Ground-state phase diagram of the Ising model on the layered tetragonal lattice

The infinite layered tetragonal lattice consists of the integer points (x, y, z), with metric R² = 2x² + 2y² + 3z². Each site has a spin σ = ±1, and H = Σ J σᵢσⱼ − Σ h σᵢ, counting each pair once, with couplings labelled by symmetry class.

class | R² | example | pairs per site
1 | 2 | (0,0,0) to (1,0,0) | 2
2 | 3 | (0,0,0) to (0,0,1) | 1
7 | 10 | (0,0,0) to (2,1,0) | 4

Bound the ground-state energy per site, E₀, for all real J₁, J₂, J₇ and h.

With spatial averages M = ⟨σ⟩ and C = ⟨σᵢσⱼ⟩, the energy per site is E = −hM + 2J₁C₁ + J₂C₂ + 4J₇C₇. An inequality that holds in every state of a small cluster can be averaged over all the cluster's symmetry images. That makes it a linear constraint on these moments in any configuration, periodic or not. Below, a, b, c, … are the values on a cluster's sites, in order, and brackets give the classes of their pairs. A star marks the image under reversal of all spins.

On the pair a (0,0,0), b (2,1,0) [in class 7], L₁ = ⟨(1−a)(1−b)⟩ = 1 − 2M + C₇ ≥ 0.
On (0,0,0), (0,0,1) [in class 2], L₂ = ⟨(1−a)(1−b)⟩ = 1 − 2M + C₂ ≥ 0.
On (0,0,0), (1,0,0) [in class 1], L₃ = ⟨(1−a)(1−b)⟩ = 1 − 2M + C₁ ≥ 0.
On the 4-site cluster a (−1,−1,0), b (0,0,0), c (1,0,0), d (0,1,0) [bc, bd in class 1; ab, cd in a further class 3, with R² = 4; ac, ad in 7], ⟨(a−b+c+d−1)²⟩ = 5 − 4M − 4C₁ + 4C₇ ≥ 1, as the sum is odd, so L₄ = 1 − M − C₁ + C₇ ≥ 0.
On the sites of L₄, ⟨(b+c+d−a−1)²⟩ = 5 − 4M + 4C₁ − 4C₇ ≥ 1, so L₅ = 1 − M + C₁ − C₇ ≥ 0.
On the parallelogram a (1,1,0), b (−1,0,0), c (0,0,0), d (0,1,0) [bc, cd, da in 1; ab in 7], one of a ≠ b, b = c, c = d, d = a must fail. Their failure rates obey (1 + C₇)/2 + 3(1 − C₁)/2 ≥ 1, or L₆ = 2 − 3C₁ + C₇ ≥ 0.
On a (0,1,0), b (0,0,0), c (1,2,0), d (2,0,0) [ab in 1; bc, cd, da in 7], one of a ≠ b, b = c, c = d, d = a must fail. Their failure rates obey (1 + C₁)/2 + 3(1 − C₇)/2 ≥ 1, or L₇ = 2 + C₁ − 3C₇ ≥ 0.
On a (0,0,0), b (1,0,0), c (2,0,0), d (0,1,0), e (1,1,0), add these lines, whose means follow the arrows:
  −(a + b + d + e) → −4M
  2bc + ab + ad + be + de → 6C₁
  −2cd → −2C₇
  ae − bd → 0, in class 3
Over 2⁵ states the least sum is −4, so L₈ = 2 − 2M + 3C₁ − C₇ ≥ 0.
On a (1,−1,0), b (−1,0,0), c (0,0,0), d (1,0,0), e (2,1,0), f (0,2,0), add:
  −(a + b + e + f) → −4M
  −(ad + bc) → −2C₁
  ab + ae + bf + ce + df + ef → 6C₇
Over 2⁶ states the least sum is −4, so L₉ = 2 − 2M − C₁ + 3C₇ ≥ 0.

These and their starred images, with the obvious 1 − C₂ ≥ 0, enclose a polytope with 17 vertices, listed here up to reversal. As E is linear, its least value at a vertex bounds E₀ from below.

vertex | k with Lₖ = 0 | M | C₁ | C₂ | C₇ | E
I | 1, 2, 3, 4, 5, 6, 7 | 1 | 1 | 1 | 1 | 2J₁ + J₂ + 4J₇ − h
II | 2, 2*, 6, 7 | 0 | 1 | −1 | 1 | 2J₁ − J₂ + 4J₇
III | 1, 1*, 3, 3*, 8, 8*, 9, 9* | 0 | −1 | 1 | −1 | J₂ − 2J₁ − 4J₇
IV | 1, 1*, 2, 2*, 3, 3*, 8, 8*, 9, 9* | 0 | −1 | −1 | −1 | −2J₁ − J₂ − 4J₇
V | 1, 4, 9 | 1/3 | 1/3 | 1 | −1/3 | (2J₁ + 3J₂ − 4J₇ − h)/3
VI | 1, 2, 4, 9 | 1/3 | 1/3 | −1/3 | −1/3 | (2J₁ − J₂ − 4J₇ − h)/3
VII | 3, 5, 8 | 1/3 | −1/3 | 1 | 1/3 | (3J₂ + 4J₇ − 2J₁ − h)/3
VIII | 2, 3, 5, 8 | 1/3 | −1/3 | −1/3 | 1/3 | (4J₇ − 2J₁ − J₂ − h)/3
IX | 4, 4*, 6, 9, 9* | 0 | 1/2 | 1 | −1/2 | J₁ + J₂ − 2J₇
X | 2, 2*, 4, 4*, 6, 9, 9* | 0 | 1/2 | −1 | −1/2 | J₁ − J₂ − 2J₇
XI | 5, 5*, 7, 8, 8* | 0 | −1/2 | 1 | 1/2 | J₂ + 2J₇ − J₁
XII | 2, 2*, 5, 5*, 7, 8, 8* | 0 | −1/2 | −1 | 1/2 | 2J₇ − J₁ − J₂

Periodic structures realize these:
I: σ = +1 everywhere.
II: σ = −1 only where z ≡ 0 mod 2 (2-site cell).
III: σ = −1 only where x + y ≡ 0 mod 2 (2-site cell).
IV: σ = −1 only where x + y + z ≡ 0 mod 2 (2-site cell).
V: σ = −1 only where y ≡ 0 mod 3 (3-site cell).
VI: σ = −1 only where y − z ≡ 0 mod 3 (3-site cell).
VII: σ = −1 only where x − y ≡ 0 mod 3 (3-site cell).
VIII: σ = −1 only where x + y − z ≡ 0 mod 3 (3-site cell).
IX: σ = −1 only where y ≡ 0, 1 mod 4 (4-site cell).
X: σ = −1 only where y + 2z ≡ 0, 1 mod 4 (4-site cell).
XI: σ = −1 only where 2x + y ≡ 0, 1 mod 4 (4-site cell).
XII: σ = −1 only where 2x + y + 2z ≡ 0, 1 mod 4 (4-site cell).

As all 17 are realized, the bound is always exact. A realized vertex is a ground state wherever no adjacent vertex (in brackets) is lower, for example:
X: J₁ + 2J₂ + 6J₇ ≥ h (I), J₁ + 2J₂ + 6J₇ + h ≥ 0 (I*), J₁ + 6J₇ ≥ 0 (II), 3J₁ + 2J₇ ≤ 0 (IV), 2J₂ + 2J₇ ≥ J₁ + h (VI), 2J₂ + 2J₇ + h ≥ J₁ (VI*), J₂ ≥ 0 (IX).
XI: 3J₁ + 2J₇ ≥ h (I), 3J₁ + 2J₇ + h ≥ 0 (I*), J₁ + 6J₇ ≤ 0 (III), J₁ ≥ 2J₇ + h (VII), J₁ + h ≥ 2J₇ (VII*), J₂ ≤ 0 (XII).
XII: 3J₁ + 2J₂ + 2J₇ ≥ h (I), 3J₁ + 2J₂ + 2J₇ + h ≥ 0 (I*), 3J₁ + 2J₇ ≥ 0 (II), J₁ + 6J₇ ≤ 0 (IV), J₁ + 2J₂ ≥ 2J₇ + h (VIII), J₁ + 2J₂ + h ≥ 2J₇ (VIII*), J₂ ≥ 0 (XI).

The last table starts from the box in which each moment has its own range, and admits the Lₖ by cluster size. It counts the region's vertices and those that a structure realizes. The searches whose results were kept took 0.1 s, with candidate clusters and inequalities already listed.

inequalities | vertices | realized | relative volume
none | 16 | 2 | 6.97
up to 2 sites | 9 | 5 | 1.74
up to 4 sites | 13 | 9 | 1.09
up to 5 sites | 15 | 13 | 1.04
up to 6 sites | 17 | 17 | 1.00